Density-matrix bounds for SF₂⁺ as the S–F1 bond stretches, (5e, 4o)

The model geometry is C2v, with these bond lengths in Å: each S–F 1.53. Angle: F1–S–F2 102°. From there S–F1 is set to r = 1.3, 1.53, 1.8, 2.2 and 2.6 Å, the pieces moving rigidly. At each point H is the Coulomb Hamiltonian of 5 electrons in the 4 natural orbitals of a ²A″ CASSCF/cc-pVDZ solution, with 14 inner orbitals (12 a′, 2 a″) kept full. This finite model is defined by its integrals in double precision, and its lower bounds say nothing about the continuum.

Orbitals at 1.53 Å (Cs labels; main atomic weights):
1 (a″): F1 2pπ
2 (a′): σ(S–F1); F1 2p 70%, S 3p 25%
3 (a″): π*(S–F); S 3p 83%, F1 2p 10%
4 (a′): σ*(S–F1); S 3p 48%, F1 2p 22%, non-valence 16%

E(r) is H's lowest doublet eigenvalue, in millihartree (mEh) from −595.973 hartree. The correlation energy will mean its depth below Φ, the high-spin determinant of these orbitals with most weight in that state. How do the lower bounds hold up along this path, and what do they prove about its shape?

Energy bounds are rounded outwards (lower ones down, upper ones up). The gaps and percentages that follow come from the printed numbers, and are rounded up where marked ≤.

⟨H⟩ is linear in the one- and two-electron density matrices (the moments), so its minimum under conditions that every state obeys is a lower bound, here certified in interval arithmetic. The minimizing moments are called the optimum. With annihilators a, occupations n = a†a and their total N, ⟨B†B⟩ ≥ 0 for any linear combination B of monomials aa (D), a†a† (Q) or a†a (G). For aaa (T1) or a†aa (T2), the three-electron terms cancel in ⟨B†B + BB†⟩ ≥ 0. With S_z = S = 1/2, the sum rules are ⟨X(N↑ − 3)⟩ = ⟨X(N↓ − 2)⟩ = ⟨XS₊⟩ = 0 for X = 1 or a†a.

Full CI gives the trial state Ψ (²A″), which is numerically exact, so the gaps below are the lower bounds' own slack.
r | natural occupations | weight of Φ | correlation energy | E ≤
1.3 Å | 2.00 1.99 1.00 0.01 | 0.99 | 21.4 | 46.078
1.53 Å | 1.99 1.97 1.01 0.03 | 0.98 | 34.7 | −34.883
1.8 Å | 1.98 1.90 1.02 0.10 | 0.94 | 59.3 | −14.222
2.2 Å | 1.98 1.63 1.01 0.37 | 0.79 | 113 | 29.812
2.6 Å | 2.00 1.31 1.00 0.69 | 0.58 | 181 | 43.131
At 2.6 Å, Φ is a poor reference. It may lie well above the Hartree–Fock determinant, which would make the relative gaps there look smaller.

Lower bounds, with each gap as a share of the correlation energy:
r | DQ | DQG | DQG+T1 | DQG+T1+T2
1.3 Å | 24.6 (100%) | 46.000 (0.36%) | 46.077 (≤ 0.0047%) | 46.077 (≤ 0.0047%)
1.53 Å | −75.0 (116%) | −35.136 (0.73%) | −34.884 (≤ 0.0029%) | −34.884 (≤ 0.0029%)
1.8 Å | −94.5 (135%) | −14.801 (0.98%) | −14.223 (≤ 0.0017%) | −14.223 (≤ 0.0017%)
2.2 Å | −126.2 (138%) | 29.339 (0.42%) | 29.794 (0.016%) | 29.811 (≤ 0.00089%)
2.6 Å | −168 (117%) | 42.993 (0.076%) | 43.109 (0.012%) | 43.130 (≤ 0.00056%)
mean seconds | 0.01 | 0.03 | 0.04 | 0.09

Next is the DQG optimum, uncertified. An eigenvalue is the least value of a condition's mean square over B with coefficients of norm 1 (– if above −10⁻⁵).
r | DQG gap | largest difference from Ψ's occupations | T1 eigenvalue | T2 eigenvalue | gap closed by T1
1.3 Å | 0.078 | 0.0001 | −0.00005 | −0.00006 | 99%
1.53 Å | 0.253 | 0.0005 | −0.00029 | −0.00034 | 99.6%
1.8 Å | 0.579 | 0.0017 | −0.0013 | −0.0015 | 99.8%
2.2 Å | 0.473 | 0.0073 | −0.0033 | −0.0040 | 96%
2.6 Å | 0.138 | 0.0063 | −0.0014 | −0.0018 | 84%

At 1.53 Å, Ψ has the leading weights |2210⟩ 0.981, |2012⟩ 0.012, |1121⟩ 0.0066 (digits are occupations of that point's natural orbitals, in order). The DQG optimum violates T1, for example on orbitals 1 [F1 2pπ], 2 [σ(S–F1)], 3 [π*(S–F)] and 4 [σ*(S–F1)]. Take B₁ = a₄↓a₄↑a₃↓ and B₂ = a₄↓a₂↑a₁↓ (braces are anticommutators).
rounded mean of | Ψ | DQG
{B₁†, B₁} = n₃↓n₄↑n₄↓ + (1−n₃↓)(1−n₄↑)(1−n₄↓) = 1 − n₃↓ − n₄↑ − n₄↓ + n₃↓n₄↑ + n₃↓n₄↓ + n₄↑n₄↓ | 0.98090 | 0.98051
{B₂†, B₂} = n₁↓n₂↑n₄↓ + (1−n₁↓)(1−n₂↑)(1−n₄↓) | 0.00386 | 0.00398
{B₁†, B₂} = [n₄↓ + (1−n₄↓)]a†₃↓a†₄↑a₂↑a₁↓ = a†₃↓a†₄↑a₂↑a₁↓ | −0.06139 | −0.06323
In the last column the cross term's size exceeds the Cauchy–Schwarz limit √(0.98051×0.00398) = 0.06247. For B = B₁ + 15B₂, ⟨B†B + BB†⟩ = 0.98051 + 225×0.00398 − 30×0.06323 = −0.02089, against 0.00770 in Ψ. Alone, this 2×2 block gives E ≥ −35.124, closing 4.7% of the gap.

At 1.8 Å, where the DQG gap is largest in mEh, Ψ has the leading weights |2210⟩ 0.942, |2012⟩ 0.040, |1121⟩ 0.014. The DQG optimum violates T1, for example on orbitals 1 [F1 2pπ], 2 [σ(S–F1)], 3 [π*(S–F)] and 4 [σ*(S–F1)]. Take B₁ = a₂↓a₂↑a₁↓ and B₂ = a₄↑a₃↓a₂↓.
rounded mean of | Ψ | DQG
{B₁†, B₁} = n₁↓n₂↑n₂↓ + (1−n₁↓)(1−n₂↑)(1−n₂↓) = 1 − n₁↓ − n₂↑ − n₂↓ + n₁↓n₂↑ + n₁↓n₂↓ + n₂↑n₂↓ | 0.94409 | 0.94213
{B₂†, B₂} = n₂↓n₃↓n₄↑ + (1−n₂↓)(1−n₃↓)(1−n₄↑) | 0.00812 | 0.00891
{B₁†, B₂} = [n₂↓ + (1−n₂↓)]a†₁↓a†₂↑a₄↑a₃↓ = a†₁↓a†₂↑a₄↑a₃↓ | −0.08716 | −0.09351
In the last column the cross term's size exceeds the Cauchy–Schwarz limit √(0.94213×0.00891) = 0.09162. For B = B₁ + 9B₂, ⟨B†B + BB†⟩ = 0.94213 + 81×0.00891 − 18×0.09351 = −0.01934, against 0.03293 in Ψ. Alone, this 2×2 block gives E ≥ −14.775, closing 4.5% of the gap.

At 2.6 Å, Ψ has the leading weights |2210⟩ 0.577, |2012⟩ 0.269, |2111⟩ 0.152. The DQG optimum violates T1, for example on orbitals 2 [σ(S–F1)], 3 [S 3pπ] and 4 [σ*(S–F1)]. Take B₁ = a₄↓a₄↑a₃↓, B₂ = a₃↓a₂↓a₂↑ and B₃ = a₄↓a₃↓a₂↑.
rounded mean of | Ψ | DQG
{B₁†, B₁} = n₃↓n₄↑n₄↓ + (1−n₃↓)(1−n₄↑)(1−n₄↓) = 1 − n₃↓ − n₄↑ − n₄↓ + n₃↓n₄↑ + n₃↓n₄↓ + n₄↑n₄↓ | 0.5776 | 0.5770
{B₂†, B₂} = n₂↑n₂↓n₃↓ + (1−n₂↑)(1−n₂↓)(1−n₃↓) | 0.2697 | 0.2679
{B₃†, B₃} = n₂↑n₃↓n₄↓ + (1−n₂↑)(1−n₃↓)(1−n₄↓) | 0.0265 | 0.0269
{B₁†, B₂} = [n₃↓ + (1−n₃↓)]a†₄↑a†₄↓a₂↓a₂↑ = a†₄↑a†₄↓a₂↓a₂↑ | −0.3941 | −0.3926
{B₁†, B₃} = −[n₃↓n₄↓ − (1−n₃↓)(1−n₄↓)]a†₄↑a₂↑ = (1 − n₃↓ − n₄↓)a†₄↑a₂↑ | 0.1232 | 0.1231
{B₂†, B₃} = −[n₂↑n₃↓ − (1−n₂↑)(1−n₃↓)]a†₂↓a₄↓ = (1 − n₂↑ − n₃↓)a†₂↓a₄↓ | −0.0837 | −0.0819
For B = 3B₁ + 3B₂ − 4B₃, the last column gives ⟨B†B + BB†⟩ = 9×0.5770 + 9×0.2679 + 16×0.0269 − 18×0.3926 − 24×0.1231 + 24×0.0819 = −0.0211, against 0.0079 in Ψ. Alone, this 3×3 block gives E ≥ 43.035, closing 30% of the gap.

One point's lower bound and another's upper bound enclose E(2.6 Å) − E(1.53 Å), which the trial energies put at 78.014.
conditions | at least | at most | width over that
DQG | 42.993 − (−34.883) = 77.876 | 43.131 − (−35.136) = 78.267 | 0.50%
DQG+T1 | 43.109 − (−34.883) = 77.992 | 43.131 − (−34.884) = 78.015 | 0.029%
DQG+T1+T2 | 43.130 − (−34.883) = 78.013 | 43.131 − (−34.884) = 78.015 | 0.0026%
DQG proves that 1.53 Å is the lowest of these points in this orbital space, whereas DQ cannot rule out 1.8 Å, 2.2 Å or 2.6 Å.